The size of the ground state of the Gaussian well, from energies alone

In the continuum in three dimensions, H = −∇² + V(r) (ħ = 1, mass ½), with V(r) = −400e^(−r²). Without its wavefunction, bound the ground state's kinetic energy ⟨T⟩, ⟨r²⟩, ⟨1/r⟩, the density at the origin, and the polarizability α, defined by the second-order shift −½αF² under a potential Fz. Each gap is relative to the middle of its interval.

Bounds are rounded outwards (lower ones down, upper ones up), and the least transition energy Δ is rounded down. Gaps and other percentages come from the printed numbers.

Validated node counts give −341.89522 < E < −341.89521 for the ground state, and put the lowest p level above −304.46284. So every dipole transition costs at least Δ = 37.4323. The Thomas–Reiche–Kuhn sum Σ(Eₙ − E)|⟨n|z|0⟩|² = 1 then gives ⟨r²⟩ ≤ 3/Δ ≤ 0.080145 and ⟨T⟩ ≥ 3Δ/4 ≥ 28.074 (Bertlmann–Martin).

For any f, the ground-state energy E(δ) of H + δf is concave in δ, with slope ⟨f⟩ at 0. So ⟨f⟩ lies between (E(δ) − E)/δ and (E − E(−δ))/δ, which need only lower bounds on E(±δ) and the upper bound on E. A numerical wavefunction was used to choose the size of δ, but any δ gives valid bounds.

For f = T, which changes the mass:
δ | E(δ) above | lower | E(−δ) above | upper | gap
0.1 | −339.158 | 27.3 | −344.784 | 28.9 | 5.7%
0.02 | −341.33631 | 27.94 | −342.46014 | 28.25 | 1.1%
0.004 | −341.78296 | 28.062 | −342.00772 | 28.128 | 0.23%

For f = r², H − δf is unbounded below, which gives no upper bound:
δ | E(δ) above | lower
50 | −338.03088 | 0.0772
10 | −341.10001 | 0.07952
2 | −341.73522 | 0.07999

For f = 1/r:
δ | E(δ) above | lower | E(−δ) above | upper | gap
0.5 | −339.46120 | 4.868 | −344.36927 | 4.949 | 1.7%
0.1 | −341.40526 | 4.899 | −342.38678 | 4.916 | 0.35%
0.02 | −341.79710 | 4.9055 | −341.99340 | 4.9095 | 0.082%

For f = V′ = 800r e^(−r²):
δ | E(δ) above | lower | E(−δ) above | upper | gap
0.01 | −340.0251 | 187.0 | −343.7766 | 188.2 | 0.64%
0.002 | −341.52030 | 187.45 | −342.27059 | 187.69 | 0.13%
0.0004 | −341.82020 | 187.52 | −341.97026 | 187.63 | 0.059%

From ⟨T⟩ ≤ 28.128, Heisenberg's inequality gives ⟨r²⟩ ≥ 2.25/⟨T⟩ ≥ 0.079991, and its Coulomb version gives ⟨1/r⟩ ≤ √⟨T⟩ ≤ 5.3036. The first is exact for a Gaussian and the second for an exponential. At the uncertified true values, ⟨T⟩ ≈ 28.094, ⟨r²⟩ ≈ 0.080124 and ⟨1/r⟩ ≈ 4.9076, these two inequalities miss by 0.045% and 8.0%, while the sum rule misses ⟨r²⟩ by 0.026% and ⟨T⟩ by 0.071%.

Altogether 0.079991 ≤ ⟨r²⟩ ≤ 0.080145. Since α = 2Σ|⟨n|z|0⟩|²/(Eₙ − E), Cauchy–Schwarz with the sum rule gives α ≥ ⟨r²⟩²/4.5 ≥ 0.0014219 (Kirkwood), and replacing each denominator by Δ gives α ≤ 2⟨r²⟩/(3Δ) ≤ 0.0014274. By Schwinger's identity, |ψ(0)|² = ⟨V′⟩/(4π) is between 14.9223 and 14.9312.

The same steps for other parameters, each with its own small δ:
- V = −4e^(−r²) has Δ = 0.15086 and 0.1131 ≤ ⟨T⟩ ≤ 0.6739, so 3.338 ≤ ⟨r²⟩ ≤ 19.89, which miss the uncertified 5.5873 by 40% and 256%. Concavity gives ⟨r²⟩ ≥ 5.517, so 6.76 ≤ α ≤ 87.9.
- V = −10e^(−r²) has Δ = 2.5434 and 1.907 ≤ ⟨T⟩ ≤ 2.624, so 0.8574 ≤ ⟨r²⟩ ≤ 1.18, which miss the uncertified 0.91551 by 6.3% and 29%. Concavity gives ⟨r²⟩ ≥ 0.9105, so 0.184 ≤ α ≤ 0.310.
- V = −25e^(−r²) has Δ = 7.1265 and 5.344 ≤ ⟨T⟩ ≤ 5.491, so 0.4097 ≤ ⟨r²⟩ ≤ 0.421, which miss the uncertified 0.41608 by 1.5% and 1.2%. Concavity gives ⟨r²⟩ ≥ 0.4150, so 0.0382 ≤ α ≤ 0.0394.
- V = −60e^(−r²) has Δ = 12.789 and 9.591 ≤ ⟨T⟩ ≤ 9.671, so 0.2326 ≤ ⟨r²⟩ ≤ 0.2346, which miss the uncertified 0.23394 by 0.57% and 0.28%. Concavity gives ⟨r²⟩ ≥ 0.2335, so 0.0121 ≤ α ≤ 0.0123.
- V = −150e^(−r²) has Δ = 21.878 and 16.40 ≤ ⟨T⟩ ≤ 16.47, so 0.1366 ≤ ⟨r²⟩ ≤ 0.1372, which miss the uncertified 0.13701 by 0.30% and 0.14%. Concavity gives ⟨r²⟩ ≥ 0.1367, so 0.00415 ≤ α ≤ 0.00419.